Casimir bounds for spins 3/2 and 5/2 on a polyhedron of 14 triangles and 2 quadrilaterals

Sites 1…7 have spin s = 3/2; sites 8, 9, 10, 11 have spin s = 5/2. H = Σ J Sᵢ·Sⱼ over 25 bonds:
J = 4 on 1–2, 1–3, 5–6, 6–7
J = 2 on 2–3, 2–9, 2–11, 3–10, 3–11, 5–7, 5–8, 5–10, 7–8, 7–9, 9–10
J = 1 on 1–11, 6–8, 8–9, 8–10, 9–11, 10–11
J = −1 on 2–4, 3–4, 4–5, 4–7
Bound E₀, the lowest of its 2.1×10⁷ energies, by splitting H into solvable pieces.

Bounds are rounded outwards (lower ones down, upper ones up). Gaps, the slack and its shares come from the printed numbers.

If H is a sum of pieces, E₀ is at least the sum of their lowest eigenvalues. S(A) sums the spins on the sites A, so S(A)² = Σ s(s+1) + 2Σ Sᵢ·Sⱼ. Two such spins of sizes a and b, coupled to c (written a ⊗ b → c), have S(A)·S(B) = [c(c+1) − a(a+1) − b(b+1)]/2. Images are under the 4 symmetries generated by (2 3)(5 7)(9 10) and (1 6)(2 5)(3 7)(8 11)(9 10).

Minimizing each bond, E₀ ≥ −4×4×(3/2)×(3/2 + 1) − 2×(3/2)×(5/2 + 1) − 2×2×(3/2)×(3/2 + 1) − 4×(3/2)×(3/2) − 8×2×(3/2)×(5/2 + 1) − 4×(5/2)×(5/2 + 1) − 2×(5/2)×(5/2 + 1) = −231. That would need S₉·S(2,7,8,10,11) = −2×5.25 − 3×8.75 = −36.75, below its minimum −28.75.

A star is a site with some of its neighbours. A linear program shares the couplings among stars:
  S₉·S(2,7,8,10,11) ≥ −(5/2)×(21/2 + 1) = −28.75; likewise S₁₀·S(3,5,8,9,11)
  S₂·S(1,3,9,11) ≥ −(3/2)×(8 + 1) = −13.5; likewise S₃·S(1,2,10,11), S₅·S(6,7,8,10) and S₇·S(5,6,8,9)
  S₁·S(2,3,11) ≥ −(3/2)×(11/2 + 1) = −9.75; likewise S₆·S(5,7,8)
  S₁·S(2,3) ≥ −(3/2)×(3 + 1) = −6; likewise S₆·S(5,7)
  S₂·S(1,11) ≥ −(3/2)×(4 + 1) = −7.5; likewise S₃·S(1,11), S₅·S(6,8) and S₇·S(6,8)
  −S₂·S₄ ≥ −(3/2)×(3/2) = −2.25; likewise S₃·S₄, S₄·S₅ and S₄·S₇
Pairs in several pieces get their full J: 4×1 = 4 on 1–2; 2×1 = 2 on 2–3, 2–9, 2–11, 9–10 (and pairs equivalent by symmetry). So E₀ ≥ −2×28.75 − 4×13.5 − 2×9.75 − 2×6 − 4×7.5 − 4×2.25 = −182. No weights do better: ⟨Sᵢ·Sⱼ⟩ = −3 on 1–2; −3.75 on 1–11, 2–9; −2.25 on 2–3; 2.25 on 2–4; −4.5 on 2–11; −6.25 on 8–9; −8.75 on 9–10 (and images) obeys all such inequalities at this energy. But it makes S(1,2,3,11)² = 20 + 2×(−2×3 − 3.75 − 2.25 − 2×4.5) = −22, below its minimum 0.

Adding triangles and tetrahedra:
  0.5 S(1,2,3,11)² ≥ 0; likewise S(5,6,7,8)²
  S₉·S(2,7,10) ≥ −(5/2)×(11/2 + 1) = −16.25; likewise S₁₀·S(3,5,9)
  2 S₁·S(2,3) ≥ −2×(3/2)×(3 + 1) = −12; likewise S₆·S(5,7)
  0.5 S(1,2,3)² ≥ 0.5×(1/2)×(3/2) = 0.375; likewise S(5,6,7)²
  0.5 S(2,9,11)² ≥ 0.5×(1/2)×(3/2) = 0.375; likewise S(3,10,11)², S(5,8,10)² and S(7,8,9)²
  −S₂·S₄ ≥ −(3/2)×(3/2) = −2.25; likewise S₃·S₄, S₄·S₅ and S₄·S₇
Pairs in several pieces get their full J: 2 + 2×1 = 4 on 1–2; 2×1 = 2 on 2–3, 2–9, 2–11, 9–10 (and pairs equivalent by symmetry). Subtract the squares' s(s+1) terms, 8×3.75 + 5×8.75 = 73.75. So E₀ ≥ −2×16.25 − 2×12 + 2×0.375 + 4×0.375 − 4×2.25 − 73.75 = −137. Bicliques such as S(2,3)·S(1,4,11) gain nothing.

S(A)², S(B)² and S(A)·S(B) commute, so mixed pieces are solvable too, bonded or not:
  (1/2) S(9,10)·S(2,3,11) + (17/40) S(9,10)² + (27/200) S(2,3,11)² is least at 0 ⊗ 1/2 → 1/2: (1/2)×0 + (17/40)×0 + (27/200)×(3/4) = 81/800 [2 images]
  −(7/20) S₁·S(9,10,11) + (3/40) S(9,10,11)² is least at 3/2 ⊗ 7/2 → 5: −(7/20)×(21/4) + (3/40)×(63/4) = −21/32 [2 images]
  (27/25) S₂·S(1,9,11) + (7/40) S(1,9,11)² is least at 3/2 ⊗ 9/2 → 3: (27/25)×(−33/4) + (7/40)×(99/4) = −3663/800 [4 images]
  (13/20) S₈·S(5,6,7) + (31/40) S(5,6,7)² is least at 5/2 ⊗ 1/2 → 2: (13/20)×(−7/4) + (31/40)×(3/4) = −89/160 [2 images]
  (137/100) S₁·S(2,3) + (17/50) S(2,3)² is least at 3/2 ⊗ 3 → 3/2: (137/100)×(−6) + (17/50)×12 = −207/50 [2 images]
  −(1/2) S₂·S(3,10) + (21/100) S(3,10)² is least at 3/2 ⊗ 1 → 5/2: −(1/2)×(3/2) + (21/100)×2 = −33/100 [4 images]
  −S₄·S(2,3) + (1/4) S(2,3)² is least at 3/2 ⊗ 3 → 9/2: −(9/2) + (1/4)×12 = −3/2 [2 images]
Pairs in several pieces get their full J: 31/20 + 137/100 + 27/25 = 4 on 1–2; 7/20 − 7/20 = 0 on 1–9; 13/20 + 2×7/20 − 7/20 = 1 on 1–11; 31/20 + 17/25 + 1/2 + 27/100 − 2×1/2 = 2 on 2–3; 27/25 + 1/2 + 21/50 = 2 on 2–9; 1/2 − 1/2 = 0 on 2–10; 27/25 + 13/20 + 27/100 = 2 on 2–11; 1/2 + 7/20 + 3/20 = 1 on 8–9; 2×17/20 + 2×3/20 = 2 on 9–10 (and pairs equivalent by symmetry). Subtract the squares' s(s+1) terms, (233/50)×(35/4) + (909/100)×(15/4) = 5989/80. So E₀ ≥ 2×81/800 − 2×21/32 − 4×3663/800 − 2×89/160 − 2×207/50 − 4×33/100 − 2×3/2 − 5989/80 = −108.

Any state's mean energy bounds E₀ from above. A collinear state with 2, 3, 4, 5, 7, 9 down frustrates 1–11, 2–3, 2–9, 5–7, 6–8, 7–9, 8–10, 10–11 and gives −12.5 − 4×9 − 6×7.5 − 2×6.25 − 4×2.25 + 2×3.75 + 2×4.5 + 2×6.25 + 2×7.5 = −71. In a coupled state Sᵢ acts as gᵢS(A) (projection theorem), with g = 1 at first. Joining A to B adds the energy K times the product S(A)·S(B), where K = Σ J gᵢgⱼ over the bonds between them:
  Align S(1,11) to 4: g = 3/8 for s = 3/2 and 5/8 for s = 5/2, inner bonds 1×3.75 = 3.75.
  Align S(3,4) to 3: g = 1/2, inner bonds −1×2.25 = −2.25.
  Align S(5,9) to 4: g = 3/8 for s = 3/2 and 5/8 for s = 5/2.
  Align S(6,8) to 4: g = 3/8 for s = 3/2 and 5/8 for s = 5/2, inner bonds 1×3.75 = 3.75.
  S(6,8) with S₇, 4 ⊗ 3/2 → 5/2: product (8.75 − 20 − 3.75)/2 = −7.5, K = 4×(3/8) + 2×(5/8) = 2.75, energy −20.625; g scales by (20 − 7.5)/8.75 = 10/7 and −3/7.
  S(6,7,8) with S₁₀, 5/2 ⊗ 5/2 → 5: product (30 − 8.75 − 8.75)/2 = 6.25, K = 1×(25/28) = 25/28, energy 625/112; g scales by 1/2 and 1/2.
  S(5,9) with S(6,7,8,10), 4 ⊗ 5 → 1: product (2 − 20 − 30)/2 = −24, K = 4×(15/56)×(3/8) + 2×(−3/14)×(3/8) + 2×(3/8)×(25/56) + 2×(3/8)×(1/2) + 2×(−3/14)×(5/8) + 1×(25/56)×(5/8) + 2×(1/2)×(5/8) = 711/448, energy −2133/56; g scales by (20 − 24)/2 = −2 and 3.
  S(1,11) with S₂, 4 ⊗ 3/2 → 5/2: product (8.75 − 20 − 3.75)/2 = −7.5, K = 4×(3/8) + 2×(5/8) = 2.75, energy −20.625; g scales by (20 − 7.5)/8.75 = 10/7 and −3/7.
  S(1,2,11) with S(5…10), 5/2 ⊗ 1 → 7/2: product (15.75 − 8.75 − 2)/2 = 2.5, K = 2×(−5/4)×(−3/7) + 1×(−5/4)×(25/28) + 1×(25/28)×(3/2) = 145/112, energy 725/224; g scales by (8.75 + 2.5)/15.75 = 5/7 and 2/7.
  S(1,2,5…11) with S(3,4), 7/2 ⊗ 3 → 1/2: product (0.75 − 15.75 − 12)/2 = −13.5, K = 4×(75/196)×(1/2) + 2×(−15/49)×(1/2) − 1×(−15/49)×(1/2) − 1×(−3/14)×(1/2) − 1×(−9/49)×(1/2) + 2×(3/7)×(1/2) + 2×(1/2)×(125/196) = 92/49, energy −1242/49.
So E₀ ≤ 2×3.75 − 2.25 − 2×20.625 + 625/112 − 2133/56 + 725/224 − 1242/49 < −90.619, with S = 1/2.

method | certified E₀ | relative gap to −99.250
25 bonds | ≥ −231.000 | 133%
+ 227 stars | ≥ −182.000 | 83%
+ 18 triangles and tetrahedra | ≥ −137.000 | 38%
+ 37 bicliques | ≥ −137.000 | 38%
18 pieces as above | ≥ −108.000 | 8.8%
best mixed pieces found on pairs, ≤ 6 connected sites, stars or bicliques (0.4 s) | ≥ −107.154 | 8.0%
SDP, ⟨O†O⟩ ≥ 0 for O linear in the spins (20 moments, <0.1 s) | ≥ −126.301 | 27%
SDP, O quadratic (456 moments, 0.3 s) | ≥ −101.279 | 2.0%
collinear | ≤ −71.000 | 28%
coupled | ≤ −90.619 | 8.7%
matrix-product state (80 multiplets kept, S = 3/2, 3 s) | ≤ −99.250 | 0

Uncertified ⟨Sᵢ·Sⱼ⟩, averaged over images, in the matrix-product state (coupled state in brackets): −2.53 (−2.65) on 1–2, 3.56 (3.75) on 1–11, 1.06 (2.00) on 2–3, 1.75 (1.75) on 2–4, −2.31 (−0.71) on 2–9, −3.67 (−4.42) on 2–11, 0.06 (−0.14) on 8–9, −7.76 (−7.50) on 9–10. The last split's slack, −99.25 + 108 = 8.75, divides among its pieces by how far their means in that state (from unrounded correlations) exceed their minima:
piece | mean | minimum | share with images
−0.5 S₂·S(3,10) + 0.21 S(3,10)² | 0.24 | −0.33 | 26%
1.08 S₂·S(1,9,11) + 0.175 S(1,9,11)² | −4.16 | −3663/800 | 19%
0.5 S(9,10)·S(2,3,11) + 0.425 S(9,10)² + 0.135 S(2,3,11)² | 0.85 | 81/800 | 17%
0.65 S₈·S(5,6,7) + 0.775 S(5,6,7)² | 0.06 | −89/160 | 14%
1.37 S₁·S(2,3) + 0.34 S(2,3)² | −3.66 | −4.14 | 11%
−S₄·S(2,3) + 0.25 S(2,3)² | −1.09 | −1.5 | 9%
−0.35 S₁·S(9,10,11) + 0.075 S(9,10,11)² | −0.52 | −21/32 | 3%
Rounding makes the shares total 99%.